Rydberg blockade on a 13-site patch of the maple-leaf lattice, at detuning Δ = 4

13 atoms sit on a triangular grid of spacing 1 (dots are empty):
 .   1   2   .   .
   .   3   4   5
 6   7   8   9  10
  11  12   .   .
 .   .  13   .   .
A radius of 1.9 blockades 37 pairs. No such pair may be doubly excited. In units of half the Rabi frequency, H = −Σ σˣᵢ − Δk on the allowed configurations, where k counts excited atoms and Δ = 4. Bound the lowest energy E₀.

Bounds, including those on Hψ/ψ, ⟨k⟩ and the cliques' levels, are rounded outwards (lower ones down, upper ones up). Widths come from the printed bounds.

Keeping the blockade only inside the cliques {1,2,3,4}, {5,9,10}, {6,7}, {8,11,12,13} enlarges the space, which can only lower the energy. Each clique is then a superatom whose drive grows as √size, with lowest level −(4 + √(16 + 4×4))/2 > −4.829, −(4 + √(16 + 4×3))/2 > −4.646 and −(4 + √(16 + 4×2))/2 > −4.45, so E₀ ≥ −2×4.829 − 4.646 − 4.45 = −18.754.

Off-diagonal elements are ≤ 0, so E₀ ≥ min Hψ/ψ for any ψ > 0 (Barta). The N(k) configurations with k excitations leave at most F(k) atoms free to be excited. Take ψ = 1.44ᵏ. Then Hψ/ψ (last column) is lowest for an excited set that leaves the most free:
k | N | such a set | its free atoms | F | −k/1.44 − 4k − 1.44F ≥
0 | 1 | {} | {1…13} | 13 | −18.72
1 | 13 | {10} | {1,2,3,6,7,8,11,12,13} | 9 | −17.66
2 | 41 | {6,13} | {1,2,4,5,9,10} | 6 | −18.03
3 | 37 | {1,6,13} | {5,9,10} | 3 | −18.41
4 | 8 | {1,5,6,13} | {} | 0 | −18.78
So this ψ gives E₀ ≥ −18.78. From above, ψ = 4.3ᵏ weights the rows by N×18.49ᵏ ≈ 1, 240, 14,017, 233,890, 935,056. The unrounded weights give ⟨k⟩ ≥ 3.778, so E₀ ≤ −(4 + 2/4.3)⟨k⟩ ≤ −16.86.

Now let ψ be any function of k. Barta gives E₀ ≥ −18.59 if every ratio r(k) = ψ(k+1)/ψ(k) has F(k)r(k) ≤ 18.59 − 4k − k/r(k−1). Rounding each down:
  r(0) = 18.59/13 → 1.43
  r(1) = (18.59 − 4 − 1/1.43)/9 → 1.543
  r(2) = (18.59 − 8 − 2/1.543)/6 → 1.548
  r(3) = (18.59 − 12 − 3/1.548)/3 → 1.55
and finally 18.59 − 16 − 4/1.55 ≈ 0.0094 ≥ 0. This is a tridiagonal eigenproblem with squared off-diagonals (k+1)F(k) = 13, 18, 18, 12. Rayleigh's upper bound replaces F(k) by its mean (k+1)N(k+1)/N(k), giving 13, 2²×41/13 ≈ 12.6, 3²×37/41 ≈ 8.12, 4²×8/37 ≈ 3.46.

Or each excited atom brings its own factor:
atoms | neighbours | factor | true occupation ≈
10 | 10: {4,5,9} | 1.7 | 0.45
13 | 13: {8,11,12} | 2.34 | 0.90
1 | 1: {2,3,4,7} | 2.2 | 0.51
6 | 6: {3,7,11,12} | 2.2 | 0.82
2 | 2: {1,3,4,5,8} | 1.87 | 0.40
5 | 5: {2,4,8,9,10} | 1.34 | 0.10
11 | 11: {6,7,8,12,13} | 0.37 | 0.0002
9 | 9: {3,4,5,8,10,12} | 1.7 | 0.35
7 | 7: {1,3,4,6,8,11,12} | 1.87 | 0.10
12 | 12: {3,6,7,8,9,11,13} | 0.2 | 0.0001
3 | 3: {1,2,4,6,7,8,9,12} | 0.37 | 0.0002
4 | 4: {1,2,3,5,7,8,9,10} | 0.19 | 0.0004
8 | 8: {2,3,4,5,7,9,11,12,13} | 1.7 | 0.03
Of the 100 configurations, none is worse than the first of these three:
  {4,12} excited, none free: −8 − 1/0.19 − 1/0.2 ≥ −18.264
  {1,5,12} excited, none free: −12 − 1/2.2 − 1/1.34 − 1/0.2 ≥ −18.201
  {3,5,11} excited, none free: −12 − 2/0.37 − 1/1.34 ≥ −18.152
So E₀ ≥ −18.264, against −18.78 with one factor.

Barta's and Rayleigh's bounds, each optimized separately, with parameters counted after symmetry and widths relative to the 1.5421 that driving provably gains below −16:
  ψ(k), from the two tridiagonal eigenvalues (4 parameters): [−18.5834, −16.8957], 109%
  a factor per excited atom (13 parameters): [−18.0828, −17.4971], 38%
  × a function of k (16 parameters): [−17.9406, −17.4979], 29%
  × a factor per free atom (27 parameters): [−17.5868, −17.5397], 3.1%
  × pair factors at distance 2 in the blockade graph (57 parameters): [−17.5581, −17.5415], 1.1%
  eigenvector (all 100 configurations): [−17.5422, −17.5421]

Eigenvectors also give E₀ ≥ −16.6282 at Δ = 3.75 and −18.4643 at 4.25. By concavity in Δ, the ground state's ⟨k⟩ lies between 4(17.5421 − 16.6282) = 3.6556 and 4(18.4643 − 17.5421) = 3.6888. So a measurement finds one of the 8 maximum independent sets with probability ≥ ⟨k⟩ − 3 ≥ 0.6556 (numerically 0.71).